The saturation field of the spin-2 Heisenberg J₁–J₂ chain with biquadratic exchange

Each site n ∈ ℤ has a spin Sₙ of length 2 (ħ = 1), and

H = H₀ − h Sᶻ_total, with H₀ = Σₙ [Sₙ·Sₙ₊₁ + 1.5 Sₙ·Sₙ₊₂ − 0.1 (Sₙ·Sₙ₊₁)² − 0.15 (Sₙ·Sₙ₊₂)²].

Bracket h_sat, the least h at which the polarized state is a ground state.

Bounds and percentage ranges are rounded outwards (lower ends down, upper ends up), sometimes with a tiny safety margin. Excesses come from the printed numbers.

The polarized state has ⟨H₀⟩ = 4 + 1.5 × 4 − 0.1 × 16 − 0.15 × 16 = 6 per site. A magnon (one spin lowered by a step) of momentum k costs h + T(k), with T(k) = −6 + 2.4 cos k + 3.6 cos 2k.

With u = cos k, h + T = h + 7.2u² + 2.4u − 9.6. This is h at k = 0 and h − 4.8 at k = π. Over all k, the largest root in h occurs at cos k = −1/6. Below it a magnon lowers the energy, so h_sat ≥ h₁ = 9.8, where h + T = 7.2(u + 1/6)².

N magnons that change H₀ by E prove h_sat ≥ −E/N. A site named twice is lowered twice. On Bloch sums of the magnon pairs S₁S₁, S₁S₂, S₁S₃ and S₁S₄ with momentum 0, H₀ changes by [[−18, 1.8√6, 2.7√6, 0], [1.8√6, −8.7, 2.4, 3.6], [2.7√6, 2.4, −12.45, 2.4], [0, 3.6, 2.4, −12]], with lowest level at most −23.1557, so h_sat ≥ 11.5778, above h₁. Each row below limits the span from the first magnon to the last, in sites, which cramps the larger N.

N | greatest span | states | momentum | mean span | h_sat ≥ | above h₁?
2 | 48 | 49 | 0 | 0.8 | 11.7209 | yes
3 | 24 | 325 | 0.54π | 1.7 | 12.1163 | yes
4 | 12 | 455 | 0 | 2.1 | 12.3958 | yes
5 | 8 | 494 | 0.55π | 4.5 | 12.0634 | yes
6 | 6 | 449 | 0 | 4.0 | 11.8147 | yes

The four magnons favour S₁S₁S₁S₁ (32%), S₁S₁S₁S₃ (9.8%) and S₁S₃S₃S₃ (9.8%), with the rest spread over other configurations. A matrix-product state of bond dimension 16 has ⟨H₀⟩ ≤ −0.79325 and ⟨Sᶻ⟩ ≥ 1.45213 per site, which gives h_sat ≥ (6 + 0.79325)/(2 − 1.45213) ≥ 12.3993.

From above, H is the sum of the translates of

K = (1/2) (S₁·S₂ + S₂·S₃) + (3/2) S₁·S₃ − (1/20) [(S₁·S₂)² + (S₂·S₃)²] − (3/20) (S₁·S₃)² − h[(1/3) (Sᶻ₁ + Sᶻ₂ + Sᶻ₃)],

whose polarized state lies below all its states with 1, 2, 3 and 4 magnons beyond h ≈ 12.600, 16.280, 17.25000 and 16.294 respectively (no larger number needs more than the highest of these), so h_sat ≤ 17.25001. Longer runs of sites, and added terms that cancel between translates, give these upper bounds:

cluster | equal shares | best terms added | excess over 12.3993 | time
S₁S₂S₃ | 17.25001 | 13.480 | 8.7% | 0.2 s
S₁…S₄ | 13.879 | 13.194 | 6.4% | 0.9 s

So 12.3993 ≤ h_sat ≤ 13.194, which exceeds h₁ by 26.5 to 34.7%. The lower bound comes from the matrix-product state, and the upper from the row S₁…S₄, by separate certificates that are not printed.

With coupling g on (Sₙ·Sₙ₊₂)², and 2, 3 and 4 magnons kept within spans of only 32, 16 and 10 sites, which can understate or hide their binding:

g | h₁ | reached at | from 2 to 4 magnons | best upper bound on S₁S₂S₃
−0.075 | 12.15 | cos k = −1/8 | 12.6901 (N = 3) | 13.4389
−0.225 | 7.5 | cos k = −1/4 | 12.5574 (N = 4) | 13.7765
−0.3 | 5.4 | cos k = −1/2 | 12.8455 (N = 4) | 14.3917
−0.45 | 4.8 | k = π | 13.5327 (N = 4) | 15.7892
−0.6 | 4.8 | k = π | 14.2743 (N = 4) | 17.2424